A moment hierarchy for Mn₁₅ as a ring of 15

All 15 sites are Mn³⁺ (s = 2). H = Σ J Sᵢ·Sⱼ over 15 bonds (model values, cm⁻¹):
J = 4 on 1–2, 1–15, 2–3, 3–4, 4–5, 5–6, 6–7, 7–8, 8–9, 9–10, 10–11, 11–12, 12–13, 13–14, 14–15
It has 3.1×10¹⁰ states and 30 site symmetries. Enclose its ground-state energy E₀.

Bounds are rounded outwards (lower ones down, upper ones up), and μ is rounded up. Gaps and percentages come from the printed bounds.

Luttinger–Tisza. The matrix J has det(x − J) = (x + 4)²(x − 8)(x² + 4x − 16)²(x⁴ − 4x³ − 64x² + 256x + 256)². Its lowest eigenvalue is about −7.8252 (2-fold), so J + μ ⪰ 0 for μ = 7.826. Then H + ½Σ μSᵢ² is a sum of squares, and E₀ ≥ −½Σ μ s(s+1) = −½(15×7.826×6) ≥ −352.17. With s² instead, unentangled states have ⟨H⟩ ≥ −234.78.

Or split H into solvable pieces and their symmetry images, and add up the minima. S(A) sums the spins on the sites A:
  2 S₁·S(2,15) ≥ −2×2×(4 + 1) = −20 [15 images]
Pairs in several pieces get their full J: 2×2 = 4 on 1–2 (and pairs equivalent by symmetry). So E₀ ≥ −15×20 = −300. Luttinger–Tisza's optimum would make 2 S₁·S(2,15) ≈ −23.5, below its minimum.

Matrix-product states of spin 0 keeping 10, 30, 100 and 300 multiplets (13 s) certify E₀ ≤ −282.96, −283.45, −283.47 and −283.47. From below, minimize ⟨H⟩ over moments that obey ⟨O†O⟩ ≥ 0 for O in a growing span of operators, and two commutator conditions that any ground state meets. Quadratics are Sᵢ·Sⱼ, Sᵢ×Sⱼ and the symmetric traceless tensors SᵢᵃSⱼᵇ (also with i = j). Gaps are relative to the best trial energy, −283.47:
  the identity and the 15 spins, which is Luttinger–Tisza with the best μ (7 moments, <0.1 s): E₀ ≥ −352.14, gap 24%
  + quadratics on the 15 bonds (40 moments, 0.1 s): E₀ ≥ −288.41, gap 1.7%
  + quadratics on 30 pairs within distance 2 (81 moments, 0.1 s): E₀ ≥ −287.72, gap 1.5%
  + quadratics on all 105 pairs (231 moments, 0.5 s): E₀ ≥ −285.42, gap 0.69%
  + ⟨[H, Sᵢ·Sⱼ×Sₖ]⟩ = 0 (231 moments, 0.4 s): E₀ ≥ −285.34, gap 0.66%
  + ⟨[O†, [H, O]]⟩ ≥ 0 (231 moments, 1 s): E₀ ≥ −285.03, gap 0.55%
  + Sᵢ(Sⱼ·Sₖ) and Sᵢ·Sⱼ×Sₖ on connected sites (351 moments, 1 s): E₀ ≥ −284.15, gap 0.24%
So −18.944 ≤ E₀/15 ≤ −18.898. Entanglement gains at least −234.78 + 283.47 = 48.69 cm⁻¹, and the enclosure's width, 0.68, is 1.4% of that.

The quadratics gain 66.72 in reaching −285.42. That bound falls to −289.46 (6% of the gain lost) without Sᵢ·Sⱼ, falls to −329.38 (66% of the gain lost) without Sᵢ×Sⱼ and falls to −285.46 (under 1% of the gain lost) without the tensors.

Uncertified mean ⟨Sᵢ·Sⱼ⟩ in the last relaxation (trial state in brackets):
  distance 1: −4.74 (−4.72) on 15 pairs like 1–2
  distance 2: 3.27 (3.25) on 15 pairs like 1–3
  distance 3: −2.67 (−2.64) on 15 pairs like 1–4
  distance 4: 2.01 (1.97) on 15 pairs like 1–5
  distance 5: −1.45 (−1.41) on 15 pairs like 1–6
  distance 6: 0.86 (0.83) on 15 pairs like 1–7
  distance 7: −0.29 (−0.28) on 15 pairs like 1–8
The pieces' gap of 5.8% arises as the trial state's unrounded correlations give 2 S₁·S(2,15) ≈ −18.9 against −20.

With ⟨H⟩ at most the trial energy, quadratics and commutators certify that in any ground state ⟨Sᵢ·Sⱼ⟩, averaged over the 15 pairs like 1–3, is in [3.13, 3.38], out of [−6, 4]. Likewise S(S+1) ≤ 3.1, so the total spin is at most 1.